The transverse-field Ising model on an 11-site fragment of the body-centred cubic lattice, at Γ = 4

With Pauli matrices on 11 sites, H = C − Γ Σ Xᵢ and C = Σ J ZᵢZⱼ over 16 bonds:
J = 1 on 1–3, 1–4, 2–3, 2–4, 3–5, 3–6, 4–5, 4–6, 6–8, 6–9, 7–8, 7–9, 8–10, 8–11, 9–10, 9–11
Bound the lowest energy E₀.

Bounds are rounded outwards (lower ones down, upper ones up), and the values g(b) are rounded down before they are summed. Errors come from the printed bounds.

C is least, −16, in 2 configurations, such as {3,4,8,9} down. So −16 − 11×4 = −60 ≤ E₀ ≤ −44, the energy with every X = 1. Give each site half of its bonds' energy, of size at most ½Σ|J|. Xᵢ anticommutes with that, so E₀ ≥ −6×√(4² + 1²) − 5×√(4² + 2²) ≥ −47.100.

No off-diagonal element is positive, so E₀ ≥ min Hψ/ψ over configurations, for any ψ > 0 (Barta). Take ψ = r^(C/2) with r = 0.8856. If flipping site i raises C by 2bᵢ, then Hψ/ψ = Σ g(bᵢ) with g(b) = −b/2 − 4×0.8856ᵇ, which is at least −4.461 at b = 4, −4.138 at 2, −4 at 0, −4.101 at −2, −4.503 at −4. The worst configuration at each value of C:
C | configurations | down spins of the worst | Hψ/ψ
−16 | 2 | {3,4,8,9} | 5g(4) + 6g(2) ≥ −47.133
−12 | 16 | {1,3,4,8,9} | 3g(4) + 7g(2) + g(−2) ≥ −46.45
−8 | 120 | {3,4,8} | 3g(4) + 4g(2) + 3g(0) + g(−4) ≥ −46.438
−4 | 368 | {1,2,5,6} | 3g(4) + 3g(2) + 5g(−2) ≥ −46.302
0 | 1036 | {3,4} | 2g(4) + 3g(2) + g(0) + 3g(−2) + 2g(−4) ≥ −46.645
4 | 368 | {1,2,5} | 5g(2) + 3g(−2) + 3g(−4) ≥ −46.502
8 | 120 | {3} | g(4) + 3g(0) + 4g(−2) + 3g(−4) ≥ −46.374
12 | 16 | {1} | g(2) + 7g(−2) + 3g(−4) ≥ −46.354
16 | 2 | {} | 6g(−2) + 5g(−4) ≥ −47.121
So Barta's bound is E₀ ≥ −47.133.

The eigenvector certifies −45.07586 ≤ E₀ ≤ −45.07585. It has mean X ≈ 0.97, and weight ≈ 0.0088 on the 2 minima of C. Optimized Barta and Rayleigh bounds, with sizes counted after symmetry, and errors from that upper end relative to the 1.07585 that it gains below −44:
  log ψ ∝ C (1 parameter): −47.123 (190%) and −45.054 (2.0%)
  a weight per bond (2 parameters): −47.060 (184%) and −45.054 (2.0%)
  + ZᵢZⱼ at distance 2 (6 parameters): −45.231 (14%) and −45.07545 (0.037%)
  + all ZᵢZⱼ (8 parameters): −45.148 (6.7%) and −45.07575 (<0.01%)
  + any function of each bᵢ (12 parameters): −45.104 (2.6%) and −45.07583 (<0.01%)
Minimizing ⟨H⟩ subject only to ⟨O†O⟩ ≥ 0 needs no enumeration. It gives −45.102 (2.4%; 27 moments) with O spanned by 1 and single Paulis, −45.102 (2.4%; 40 moments) with bond ZZ too and −45.07604 (0.018%; 138 moments, 0.2 s) with all bond strings.

The two simple lower bounds at other fields, each retuned:
Γ | anticommutation ≥ | r | Barta ≥ | E₀ ≤
0.25 | −16.27 | 0.471 | −16.40 | −16.13
1 | −19.67 | 0.683 | −19.89 | −18.10
3 | −37.01 | 0.8532 | −37.06 | −34.51
10 | −111.29 | 0.9515 | −111.31 | −110.40